Blume–Emery–Griffiths model on the NbO net, with J₁, J₂, K₁ and D

The infinite NbO net consists of the integer points (x, y, z) with one or two odd coordinates, with metric R² = x² + y² + z². Each site has a spin S = 0 or ±1, and H = Σ J SᵢSⱼ + Σ K Sᵢ²Sⱼ² + Σ D Sᵢ², counting each pair once, with couplings labelled by symmetry class.

class | R² | example | pairs per site
1 | 1 | (1,0,0) to (1,1,0) | 2
2 | 2 | (1,0,0) to (0,1,0) | 4

Bound the ground-state energy per site, E₀, for (J₁, J₂, K₁, D) = (−3, 1, 1, 1), (3, 1, −1, 1), (−4, 2, −2, 1) and (6, 4, 7, 7).

With spatial averages Q = ⟨S²⟩, C = ⟨SᵢSⱼ⟩ and X = ⟨Sᵢ²Sⱼ²⟩, the energy per site is E = 2J₁C₁ + 4J₂C₂ + 2K₁X₁ + DQ. An inequality that holds in every state of a small cluster can be averaged over all the cluster's symmetry images. That makes it a linear constraint on these moments in any configuration, periodic or not. Below, a, b, c, … are the values on a cluster's sites, in order, and brackets give the classes of their pairs. Each step adds a constraint that the last optimum violates, and minimizes E again. The steps were picked from a wider search, with the final certificate known.

For (−3, 1, 1, 1), E = Q − 6C₁ + 4C₂ + 2X₁. Term by term, E ≥ −10 at the moments (Q, C₁, C₂, X₁) = (0, 1, −1, 0).
On the pair a (1,0,0), b (1,1,0) [in class 1], the integer N = a−b has ⟨N⟩ = 0 and ⟨N²⟩ = 2Q − 2C₁, so N(N−1) ≥ 0 gives L₁ = Q − C₁ ≥ 0. It was −1 at the last optimum; now linear programming gives E ≥ −9 at (1, 1, −1, 0).
On the sites of L₁, −ab + a²b² ≥ 0 in all 3² states, so L₂ = −C₁ + X₁ ≥ 0. It was −1; now E ≥ −7 at (1, 1, −1, 1).
On the right triangle a (1,0,0), b (0,1,0), c (1,1,0) [ac, bc in class 1; ab in 2], (2c−a−b)(2c−a−b−1) ≥ 0 gives L₃ = 3Q − 4C₁ + C₂ ≥ 0. It was −2; now E ≥ −5 at (1, 1/2, −1, 1/2).
On the sites of L₁, −a² − b² + a²b² ≥ −1 in all 3² states, so L₄ = 1 − 2Q + X₁ ≥ 0. It was −1/2; now E ≥ −21/5 at (3/5, 1/5, −1, 1/5).
On (1,0,0), (0,1,0) [in class 2], a² + b² + 2ab ≥ 0 in all 3² states, so L₅ = Q + C₂ ≥ 0. It was −2/5; now E ≥ −4 at (1, 1/2, −1, 1).
On the sites of L₃, a² + b² + 2c² + 2ab − 2ac − 2bc − a²c² − b²c² ≥ 0 in all 3³ states, so L₆ = 2Q − 2C₁ + C₂ − X₁ ≥ 0. It was −1; now E ≥ −13/5 at (3/5, 1/5, −3/5, 1/5).
On (1,0,0), (0,1,0), (0,0,1) [all pairs in class 2], a² + b² + c² + 2ab + 2ac + 2bc ≥ 0 in all 3³ states, so L₇ = Q + 2C₂ ≥ 0. It was −3/5; now E ≥ −2 at (2/3, 1/3, −1/3, 1/3).
The certificate is E + 2 = 2L₂ + 2L₄ + 2L₆ + L₇, in which no term is negative. From above, a search of periodic cells suggests S = −1 at (0,0,1), (1,0,1); S = +1 at (0,1,0), (1,1,0); otherwise S = 0, with periods (2,0,0), (0,2,0), (0,0,2) (6-site cell). Per cell SᵢSⱼ sums to 4 over 12 and −8 over 24 pairs, which matches the optimum, so E₀ = −2.
Relative to the ordering energy (a uniformly random configuration’s energy minus this one’s), 14/9 + 2 = 32/9, the gap went 225%, 197%, 141%, 84%, 62%, 56%, 17%, 0, and dropping one constraint reopens it to 12% (L₂), 28% (L₄), 21% (L₆) or 17% (L₇). For general couplings the multipliers are (16K₁ + 4D − 2J₁ − 8J₂)/9 on L₂, (4J₂ − 2J₁ − 2K₁ − 2D)/3 on L₄, (4J₂ − 8J₁ − 8K₁ − 2D)/9 on L₆ and (4J₁ + 16J₂ + 4K₁ + D)/9 on L₇. Varying K₁ alone, the proof holds for −1/8 ≤ K₁ ≤ 13/4.

For (3, 1, −1, 1), E = Q + 6C₁ + 4C₂ − 2X₁. With L₁ to L₇, E ≥ −9 at (1, −1, −1/2, 1).
On the sites of L₃, a² + b² + 2c² + 2ab + 2ac + 2bc − a²c² − b²c² ≥ 0 in all 3³ states, so L₈ = 2Q + 2C₁ + C₂ − X₁ ≥ 0. It was −3/2; now E ≥ −9/2 at (1, −1/4, −1/2, 1).
On the sites of L₇, ab + ac + bc ≥ −1 in all 3³ states, so L₉ = 1 + 3C₂ ≥ 0. It was −1/2; now E ≥ −13/3 at (1, −1/3, −1/3, 1).
The certificate is E + 13/3 = L₄ + 3L₈ + (1/3)L₉ + 3(1 − Q). Take S = −1 where x + z ≡ 0 mod 2; otherwise S = +1 (3-site cell). Per cell SᵢSⱼ sums to −2 over 6 and −4 over 12 pairs, which matches the optimum, so E₀ = −13/3.
Relative to the ordering energy, −2/9 + 13/3 = 37/9, the gap went 114%, 4.1%, 0, and dropping one constraint reopens it to 24% (L₄), 105% (L₈) or 4.1% (L₉). In this structure (0,0,1) and its periodic copies can each change at no cost, and no two share a term, so the residual entropy is at least (1/3) ln 2 per site.

For (−4, 2, −2, 1), E = Q − 8C₁ + 8C₂ − 4X₁. With L₁ to L₉, E ≥ −25/3 at (1, 1/3, −1/3, 1).
The certificate is E + 25/3 = 4L₆ + (4/3)L₉ + 7(1 − Q). Take S = −1 where y ≡ 0 mod 2; otherwise S = +1 (6-site cell). Per cell SᵢSⱼ sums to 4 over 12 and −8 over 24 pairs, which matches the optimum, so E₀ = −25/3.
Relative to the ordering energy, −10/9 + 25/3 = 65/9, dropping one constraint reopens the gap to 37% (L₆) or 9.2% (L₉). The simpler choice of S = −1 everywhere has moments (1, 1, 1, 1), so the certificate's nonzero term is L₉ = 4, and it lies (4/3)·4 = 16/3 above the lower bound.

For (6, 4, 7, 7), E = 7Q + 12C₁ + 16C₂ + 14X₁. With L₁ to L₉, E ≥ −5 at (1/2, −3/8, −1/4, 0).
On the sites of L₁, ab + a²b² ≥ 0 in all 3² states, so L₁₀ = C₁ + X₁ ≥ 0. It was −3/8; now E ≥ −1/2 at (1/2, 0, −1/4, 0).
On the tetrahedron a (1,0,0), b (0,1,0), c (1,1,0), d (0,0,1) [ac, bc in 1; ab, ad, bd in 2], −c² + ab + ad + bd + a²c² + b²c² ≥ −1 in all 3⁴ states, so L₁₁ = 1 − Q + 3C₂ + 2X₁ ≥ 0. It was −1/4; now E ≥ −2/5 at (2/5, 0, −1/5, 0).
On the octahedron a (1,0,0), b (0,1,0), c (1,1,0), d (0,0,1), e (1,0,1), f (0,1,1), add these lines, whose means follow the arrows:
  2(ab + ad + bd + ce + cf + ef) → 12C₂
  a²c² + a²e² + b²c² + b²f² + d²e² + d²f² → 6X₁
Over 3⁶ states the least sum is −2, so L₁₂ = 1 + 6C₂ + 3X₁ ≥ 0. It was −1/5; now E ≥ −1/3 at (1/3, 0, −1/6, 0).
The certificate is E + 1/3 = 7L₇ + 12L₁₀ + (1/3)L₁₂ + X₁. Take S = −1 at (0,1,0); S = +1 at (1,0,0); otherwise S = 0, with periods (2,0,0), (0,2,0), (0,0,2) (6-site cell). Per cell SᵢSⱼ sums to 0 over 12 and −4 over 24 pairs, which matches the optimum, so E₀ = −1/3.
Relative to the ordering energy, 98/9 + 1/3 = 101/9, the gap went 42%, 1.5%, 0.59%, 0, and dropping one constraint reopens it to 12% (L₇), 34% (L₁₀) or 0.59% (L₁₂). As Q = 1/3 + L₇ − (1/3)L₁₂ + X₁, any configuration within ε of E₀ has 1/3 − ε ≤ Q ≤ 1/3 + ε.

The searches whose results were kept took 0.3 s.